Li²⁺ in a spherical cavity with a screening cloud: hypervirial bounds

In atomic units, H = −½∇² − 3/r + 18 − 96r² acts in the 3D continuum region r < 0.25, with ψ = 0 at r = 0.25. The terms after the first two are the potential of a uniform cloud of charge −3 that fills the ball. Use moments of the density to locate E, the lowest level with ℓ = 0, and its force on the wall at r = R = 0.25, meaning −∂E/∂R at fixed potential. Levels are counted within that sector.

Bounds, including intermediate ones, are rounded outwards (lower ones down, upper ones up), and the e at which the search starts is rounded down. Gaps come from the printed numbers.

With r = 0.25x and e = 0.125E, u = r × (radial function) obeys −u″ + Qu = eu, where Q = −(3/2)/x + 9/4 − (3/4)x². Let ∫u² dx = 1 and w = u′(1)². For g(0) = 0, the commutator with g∂ + ∂g gives ⟨Dg⟩ = g(1)w, where Dg = ½g‴ + 2(e − Q)g′ − Q′g. So
  g = x: w = 2e + (3/2)⟨1/x⟩ − 9/2 + 3⟨x²⟩
  g = x²: w = 4e⟨x⟩ + 9/2 − 9⟨x⟩ + (9/2)⟨x³⟩
  g = x³: w = 6e⟨x²⟩ + 3 + (15/2)⟨x⟩ − (27/2)⟨x²⟩ + 6⟨x⁴⟩
  g = x⁴: w = 8e⟨x³⟩ + 12⟨x⟩ + (21/2)⟨x²⟩ − 18⟨x³⟩ + (15/2)⟨x⁵⟩
  g = x⁵: w = 10e⟨x⁴⟩ + 30⟨x²⟩ + (27/2)⟨x³⟩ − (45/2)⟨x⁴⟩ + 9⟨x⁶⟩
  g = x⁶: w = 12e⟨x⁵⟩ + 60⟨x³⟩ + (33/2)⟨x⁴⟩ − 27⟨x⁵⟩ + (21/2)⟨x⁷⟩
If Dg > 0 inside and g(1) ≤ 0, the two sides have opposite signs, so no level has that e. Dg is linear in e, so checking two energies excludes all between. The windows below are placed knowing the levels, from local-energy bounds.

The terms 18 − 96r² are at least 12. Removing the wall at r = 0.25 lowers every level, to the Coulomb level n = 1, so E ≥ −3²/(2·1²) + 12 = 7.500. The search therefore starts at e = 0.

g = x − 3x² + 2x³ has g(1) = 0 and
  x·Dg = e(2x − 12x² + 12x³) + 3/2 − 12x + 42x² − 24x³ − (27/2)x⁴ + 12x⁵.
At e = 0 that is 3/2 − 12x + 42x² − 24x³ − (27/2)x⁴ + 12x⁵, which stays above 0.54 on 0 < x < 1, coming closest near x = 0.17.
At e = 4 that is 3/2 − 4x − 6x² + 24x³ − (27/2)x⁴ + 12x⁵, which stays above 0.24 on 0 < x < 1, coming closest near x = 0.38.
This excludes 0 ≤ e ≤ 4.

g = x − 5x² + 6x³ − 2x⁴ has g(1) = 0 and
  x·Dg = e(2x − 20x² + 36x³ − 16x⁴) + 3/2 − 9x + 66x² − 99x³ + (27/2)x⁴ + 36x⁵ − 15x⁶.
At e = 4 that is 3/2 − x − 14x² + 45x³ − (101/2)x⁴ + 36x⁵ − 15x⁶, whose coefficients of x^j(1 − x)^(6 − j) are 3/2, 8, 7/2, 9, 13, 18, 2.
At e = 5 that is 3/2 + x − 34x² + 81x³ − (133/2)x⁴ + 36x⁵ − 15x⁶, which stays above 0.24 on 0 < x < 1, coming closest near x = 0.42.
This excludes 4 ≤ e ≤ 5.

g = x − 2x² − 7x³ + 19x⁴ − 15x⁵ + 4x⁶ has g(1) = 0 and
  x·Dg = e(2x − 8x² − 42x³ + 152x⁴ − 150x⁵ + 48x⁶) + 3/2 − (69/2)x + (387/2)x² − 153x³ − (627/2)x⁴ + (723/2)x⁵ + (69/2)x⁶ − 135x⁷ + 42x⁸.
At e = 5 that is 3/2 − (49/2)x + (307/2)x² − 363x³ + (893/2)x⁴ − (777/2)x⁵ + (549/2)x⁶ − 135x⁷ + 42x⁸, which stays above 0.22 on 0 < x < 1, coming closest near x = 0.13.
At e = 7 that is 3/2 − (41/2)x + (275/2)x² − 447x³ + (1501/2)x⁴ − (1377/2)x⁵ + (741/2)x⁶ − 135x⁷ + 42x⁸, which stays above 0.022 on 0 < x < 1, coming closest near x = 0.54.
This excludes 5 ≤ e ≤ 7.

g = x − 49x² + 246x³ − 444x⁴ + 339x⁵ − 93x⁶ has g(1) = 0 and
  x·Dg = e(2x − 196x² + 1476x³ − 3552x⁴ + 3390x⁵ − 1116x⁶) + 3/2 + 513x − 3042x² + 2190x³ + 6768x⁴ − 7686x⁵ − 819x⁶ + 3051x⁷ − (1953/2)x⁸.
At e = 17 that is 3/2 + 547x − 6374x² + 27282x³ − 53616x⁴ + 49944x⁵ − 19791x⁶ + 3051x⁷ − (1953/2)x⁸, which stays above 0.78 on 0 < x < 1, coming closest near x = 0.26.
At e = 19 that is 3/2 + 551x − 6766x² + 30234x³ − 60720x⁴ + 56724x⁵ − 22023x⁶ + 3051x⁷ − (1953/2)x⁸, which stays above 0.66 on 0 < x < 1, coming closest near x = 0.71.
This excludes 17 ≤ e ≤ 19.

Local-energy bounds show that the lowest level is the only one between e = 7 and 17, with the next Δ ≈ 28.6 higher. For each degree of g, linear programs extend chains of excluded windows inwards from those two values until the steps become small, each aimed part of the way to the known level and checked exactly. On what is left, any g with g(1) = 1 puts w between the extremes of Dg.
degree | new windows | e ≥ | e ≤ | gap/Δ | w ≥ | w ≤ | seconds
4 | 0 | 7 | 17 | 0.35 | 13 | 40 | 0.07
6 | 13 | 7.9 | 10.3 | 0.084 | 16.0 | 21.9 | 0.3
8 | 13 | 8.01 | 8.94 | 0.033 | 16.1 | 18.5 | 0.4
10 | 20 | 8.06 | 8.40 | 0.012 | 16.30 | 17.15 | 0.6
12 | 4 | 8.09 | 8.39 | 0.010 | 16.38 | 17.12 | 0.3
14 | 4 | 8.11 | 8.38 | 0.0094 | 16.41 | 17.09 | 0.4
16 | 4 | 8.11 | 8.37 | 0.0091 | 16.43 | 17.06 | 0.5
The best of these give 64.8 ≤ E ≤ 67.0, and the force w/(2R³) = w/0.03125 lies between 525 and 546.

The eigenfunction has e ≈ 8.13, ⟨1/x⟩ ≈ 2.613, ⟨x⟩ ≈ 0.4786 and ⟨x²⟩ ≈ 0.2627 (uncertified), so the first relation reads w ≈ 16.26 + 3.92 − 4.50 + 0.79 ≈ 16.5.